An acceptor in a spherical valence band without spin–orbit coupling

The Luttinger parameters are γ₁ = 1 and γ₂ = γ₃ = 0.2. With spin-1 matrices J, in effective atomic units, H = 0.9p² − 0.6(p·J)² − 1/r. Enclose E, the second level with total angular momentum F = 2 and odd parity, in the 3D continuum.

Bounds are rounded outwards (lower ones down, upper ones up), and each ε up to which W ≥ 0 is proved is rounded down. Gaps and percentages come from the printed numbers.

The bands' inverse masses are 0.6 and 1.8. The kinetic energy is ½p·Gp for a 9×9 matrix G, whose symmetric choice has eigenvalues 0 (×3), 1.2 (×5) and 3. The momenta commute, so 0.6iε_abc J_c can be added to G_ab for free, which makes them 0.6 (×8) and 4.2.

The kinetic energy is at least 0.3p², and the sector's second Coulomb level has n = 3, so E ≥ −1/(2·0.6·3²) ≥ −0.09260.

To prove E ≥ ε, show that H − ε has at most one negative eigenvalue. For a share t of the kinetic energy, write H − ε = [t(p² + λ²)/2 − 1/r] + W. The bracket is diagonal in the Sturmians, which are Coulomb functions with the common exponent λ and ⟨1/r⟩ = 1. Its entries are tλn − 1, with n = radial nodes + ℓ + 1, so only the first few are negative. W is a sum of squares ‖Xψ‖². Projecting each Xψ on a few Sturmians can only lower it, and leaves a finite matrix (Bazley–Fox).

Take t = 0.59, λ = 0.51 and ε = −0.07673, so that W = ½p·(G − 0.59)p + 0.0000005. Drop the last term, which is positive. Let c₁ to c₈ be ψ's coefficients on (nℓ) = 2p, 3p, 4p, 4f, 5p, 5f, 6p, 6f. The bracket is nonnegative on all others, and on these it gives
  −0.3982c₁² − 0.0973c₂² + 0.2036c₃² + 0.2036c₄² + 0.5045c₅² + 0.5045c₆² + 0.8054c₇² + 0.8054c₈².
Projected on n ≤ 5, the term in p·(G − t)p adds
  0.2455(c₁ + 0.4549c₂ − 0.1142c₃ + 1.686c₄ − 0.2019c₅ + 0.7450c₆ − 0.1068c₇ + 0.3161c₈)²
  + 0.2842(c₂ + 0.4442c₃ − 0.1163c₄ − 0.4438c₅ + 1.638c₆ − 0.2348c₇ + 0.6949c₈)²
  + 0.2633(c₃ − 0.2618c₄ + 0.007665c₅ − 0.003010c₆ − 0.5287c₇ + 1.564c₈)²
  + 0.02460(c₄ + 0.2782c₆ − 0.03553c₈)²
  + 0.004741(c₅ − 0.3927c₆ + (2√7/7)c₇ − 0.8331c₈)²
  + 0.02229(c₆ + (√2/3)c₈)²
  + 0.001275(c₇)²
  + 0.01694(c₈)².
The sum has the diagonal −0.153, 0.238, 0.526, 0.948, 0.575, 1.43, 0.901, 1.64. Eliminating c₈ down to c₁ gives the pivots 1.64, 0.855, 1.33, 0.532, 0.895, 0.345, 0.012, −0.356. With only one negative pivot, E ≥ −0.07673.

Now every square is projected on n ≤ N + 1. The upper bound is Rayleigh–Ritz's on n ≤ N, with its own λ, and both are checked in interval arithmetic.
N | functions | λ | t | lower | upper | gap/binding | seconds, given λ
3 | 2 | 0.5 | 0.598 | −0.0757 | −0.051 | 0.34 | 0.05
4 | 4 | 0.5 | 0.598 | −0.0750 | −0.058 | 0.23 | 0.05
6 | 8 | 0.5 | 0.589 | −0.07365 | −0.07258 | 0.015 | 0.05
8 | 12 | 0.5 | 0.58 | −0.07344 | −0.073240 | 0.0027 | 0.05
11 | 18 | 0.8 | 0.22 | −0.073351 | −0.073321 | 4.1e-4 | 0.06
15 | 26 | 1 | 0.14 | −0.0733359 | −0.07333222 | 5.0e-5 | 0.06
21 | 38 | 1 | 0.14 | −0.07333315 | −0.073332746 | 5.5e-6 | 0.07
29 | 54 | 1.2 | 0.1 | −0.073332828 | −0.073332789 | 5.3e-7 | 0.09
The binding energy obeys 0.073332789 ≤ −E ≤ 0.073332828, and relative gaps use its lower end. The earlier lower bounds fall short of the best upper one by 26% (heaviest mass) and 4.6% (the worked projection).

At N = 15 and λ = 1, a small t leaves more Sturmians with tλn < 1, and a large t makes W ≥ 0 fail sooner:
t | 1/(tλ) | W ≥ 0 is proved up to ε = | lower
0.01 | 100 | −0.00500 | none found
0.04 | 25.0 | −0.02000 | none found
0.08 | 12.5 | −0.04000 | −0.0733373
0.14 | 7.14 | −0.07000 | −0.0733359
0.28 | 3.57 | −0.14000 | −0.1401

The best Ritz function's moments (uncertified) are ⟨1/r⟩ ≈ 0.147, ⟨r⟩ ≈ 9.41 and ⟨p²⟩ ≈ 0.226. The weights of ℓ = 1 and 3 are 0.8746 and 0.1254.

Other levels, bounded the same way:
sector | level | lower | upper | level − E ≥ | ≤
F = 1, even | 1 | −0.634150 | −0.634135 | −0.560818 | −0.560802
F = 3, even | 1 | −0.070560 | −0.070559 | 0.002772 | 0.002774
F = 2, odd | 1 | −0.156005 | −0.155994 | −0.082673 | −0.082661

Varying a factor on γ₂ and γ₃:
factor | binding at least | at most
0.3 | 0.056633 | 0.056634
0.6 | 0.061407 | 0.061408
0.9 | 0.069637 | 0.069638
1 | 0.073332 | 0.073333